Casimir bounds for Fe₁₁ as a sawtooth chain of 5 triangles

All 11 sites are Fe³⁺ (s = 5/2). H = Σ J Sᵢ·Sⱼ over 15 bonds (model values, cm⁻¹):
J = 50 on 1–3, 3–5, 5–7, 7–9, 9–11
J = 30 on 1–2, 2–3, 3–4, 4–5, 5–6, 6–7, 7–8, 8–9, 9–10, 10–11
Bound E₀, the lowest of its 3.6×10⁸ energies, by splitting H into solvable pieces.

Bounds, including those in the coupled state's steps, are rounded outwards (lower ones down, upper ones up). Gaps, the slack and its shares come from the printed numbers.

If H is a sum of pieces, E₀ is at least the sum of their lowest eigenvalues. S(A) sums the spins on the sites A, so S(A)² = Σ s(s+1) + 2Σ Sᵢ·Sⱼ. Two such spins of sizes a and b, coupled to c (written a ⊗ b → c), have S(A)·S(B) = [c(c+1) − a(a+1) − b(b+1)]/2. Images are under (1 11)(2 10)(3 9)(4 8)(5 7).

Minimizing each bond, E₀ ≥ −10×30×(5/2)×(5/2 + 1) − 5×50×(5/2)×(5/2 + 1) = −4812.5. That would need S₃·S(1,2,4,5) = −4×8.75 = −35, below its minimum −27.5.

A star is a site with some of its neighbours. A linear program shares the couplings among stars:
  25 S₃·S(1,2,4,5) ≥ −25×(5/2)×(10 + 1) = −687.5; likewise S₉·S(7,8,10,11)
  25 S₅·S(3,4,6,7) ≥ −25×(5/2)×(10 + 1) = −687.5; likewise S₇·S(5,6,8,9)
  25 S₁·S(2,3) ≥ −25×(5/2)×(5 + 1) = −375; likewise S₁₁·S(9,10)
  5 S₂·S(1,3) ≥ −5×(5/2)×(5 + 1) = −75; likewise S₁₀·S(9,11)
  5 S₄·S(3,5) ≥ −5×(5/2)×(5 + 1) = −75; likewise S₈·S(7,9)
  5 S₆·S(5,7) ≥ −5×(5/2)×(5 + 1) = −75
Pairs in several pieces get their full J: 25 + 5 = 30 on 1–2, 2–3, 3–4, 4–5, 5–6; 2×25 = 50 on 1–3, 3–5, 5–7 (and pairs equivalent by symmetry). So E₀ ≥ −2×687.5 − 2×687.5 − 2×375 − 2×75 − 2×75 − 75 = −3875. No weights do better: ⟨Sᵢ·Sⱼ⟩ = −8.125 on 1–2, 10–11; −6.875 on 1–3, 2–3, 9–10, 9–11; −7.5 on 3–4, 4–5, 5–6, 6–7, 7–8, 8–9; −6.25 on 3–5, 5–7, 7–9 obeys all such inequalities at this energy. But it makes S(1,2,3)² = 26.25 + 2×(−8.125 − 2×6.875) = −17.5, below its minimum 0.75.

Adding triangles:
  15 S(1,2,3)² ≥ 15×(1/2)×(3/2) = 11.25; likewise S(9,10,11)²
  20 S₃·S(1,5) ≥ −20×(5/2)×(5 + 1) = −300; likewise S₉·S(7,11)
  15 S(3,4,5)² ≥ 15×(1/2)×(3/2) = 11.25; likewise S(7,8,9)²
  15 S(5,6,7)² ≥ 15×(1/2)×(3/2) = 11.25
  20 S₅·S₇ ≥ −20×(5/2)×(5/2 + 1) = −175
Pairs in several pieces get their full J: 30 + 20 = 50 on 1–3, 3–5, 5–7 (and pairs equivalent by symmetry). Subtract the squares' s(s+1) terms, 225×8.75 = 1968.75. So E₀ ≥ 2×11.25 − 2×300 + 2×11.25 + 11.25 − 175 − 1968.75 = −2687.5.

S(A)², S(B)² and S(A)·S(B) commute, so mixed pieces are solvable too, bonded or not:
  30 S₂·S(1,3) + 25 S(1,3)² is least at 5/2 ⊗ 2 → 1/2: 30×(−7) + 25×6 = −60 [2 images]
  30 S₄·S(3,5) + 25 S(3,5)² is least at 5/2 ⊗ 2 → 1/2: 30×(−7) + 25×6 = −60 [2 images]
  30 S₆·S(5,7) + 25 S(5,7)² is least at 5/2 ⊗ 2 → 1/2: 30×(−7) + 25×6 = −60
Subtract the squares' s(s+1) terms, 250×8.75 = 2187.5. So E₀ ≥ −2×60 − 2×60 − 60 − 2187.5 = −2487.5.

Any state's mean energy bounds E₀ from above. A collinear state with 3, 7, 11 down frustrates 1–2, 4–5, 5–6, 8–9, 9–10 and gives −5×312.5 − 5×187.5 + 5×187.5 = −1562.5. In a coupled state Sᵢ acts as gᵢS(A) (projection theorem), with g = 1 at first. Joining A to B adds the energy K times the product S(A)·S(B), where K = Σ J gᵢgⱼ over the bonds between them:
  Align S(6,8,10) to 15/2: g = 1/3.
  Align S(7,11) to 5: g = 1/2.
  S₁ with S₂, 5/2 ⊗ 5/2 → 3: product (12 − 8.75 − 8.75)/2 = −2.75, K = 30, energy −82.5; g scales by 1/2 and 1/2.
  S(1,2) with S₅, 3 ⊗ 5/2 → 11/2: product (35.75 − 12 − 8.75)/2 = 7.5, K = 0, energy 0; g scales by (12 + 7.5)/35.75 = 6/11 and 5/11.
  S(1,2,5) with S₃, 11/2 ⊗ 5/2 → 3: product (12 − 35.75 − 8.75)/2 = −16.25, K = 50×(3/11) + 30×(3/11) + 50×(5/11) = 490/11, energy −15925/22; g scales by (35.75 − 16.25)/12 = 13/8 and −5/8.
  S(1,2,3,5) with S₉, 3 ⊗ 5/2 → 11/2: product (35.75 − 12 − 8.75)/2 = 7.5, K = 0, energy 0; g scales by (12 + 7.5)/35.75 = 6/11 and 5/11.
  S(1,2,3,5,9) with S(7,11), 11/2 ⊗ 5 → 7/2: product (15.75 − 35.75 − 30)/2 = −25, K = 50×(195/484)×(1/2) + 2×50×(5/11)×(1/2) = 15875/484, energy < −819.989; g scales by (35.75 − 25)/15.75 = 43/63 and 20/63.
  S(1,2,3,5,7,9,11) with S(6,8,10), 7/2 ⊗ 15/2 → 4: product (20 − 15.75 − 63.75)/2 = −29.75, K = 30×(2795/10164)×(1/3) + 3×30×(10/63)×(1/3) + 2×30×(215/693)×(1/3) > 13.71671, energy < −408.072; g scales by (15.75 − 29.75)/20 = −7/10 and 17/10.
  S(1,2,3,5…11) with S₄, 4 ⊗ 5/2 → 13/2: product (48.75 − 20 − 8.75)/2 = 10, K = 30×(43/264) + 30×(−559/2904) = −215/242, energy −1075/121.
So E₀ ≤ −82.5 − 15925/22 − 819.989 − 408.072 − 1075/121 < −2043.3, with S = 13/2.

method | certified E₀ | relative gap to −2198.8
15 bonds | ≥ −4812.5 | 119%
+ 51 stars | ≥ −3875.0 | 76%
+ 5 triangles | ≥ −2687.5 | 22%
5 pieces as above | ≥ −2487.5 | 13%
best mixed pieces found on pairs, ≤ 6 connected sites, stars or bicliques (0.5 s) | ≥ −2478.2 | 13%
SDP, ⟨O†O⟩ ≥ 0 for O linear in the spins (30 moments, <0.1 s) | ≥ −2581.3 | 17%
SDP, O quadratic (820 moments, 0.8 s) | ≥ −2258.1 | 2.7%
collinear | ≤ −1562.5 | 29%
coupled | ≤ −2043.3 | 7.1%
matrix-product state (80 multiplets kept, S = 7/2, 8 s) | ≤ −2198.8 | 0

Uncertified ⟨Sᵢ·Sⱼ⟩, averaged over images, in the matrix-product state (coupled state in brackets): −3.25 (−2.16) on 1–2, −6.09 (−5.06) on 1–3, −2.05 (−3.75) on 2–3, −1.93 (−0.72) on 3–4, −5.44 (−6.53) on 3–5, −3.00 (−1.75) on 4–5, −2.52 (−2.15) on 5–6, −5.60 (−5.04) on 5–7. The last split's slack, −2198.8 + 2487.5 = 288.7, divides among its pieces by how far their means in that state (from unrounded correlations) exceed their minima:
piece | mean | minimum | share with images
30 S₄·S(3,5) + 25 S(3,5)² | 17.4 | −60 | 54%
30 S₂·S(1,3) + 25 S(1,3)² | −26 | −60 | 24%
30 S₆·S(5,7) + 25 S(5,7)² | 6 | −60 | 23%
Rounding makes the shares total 101%.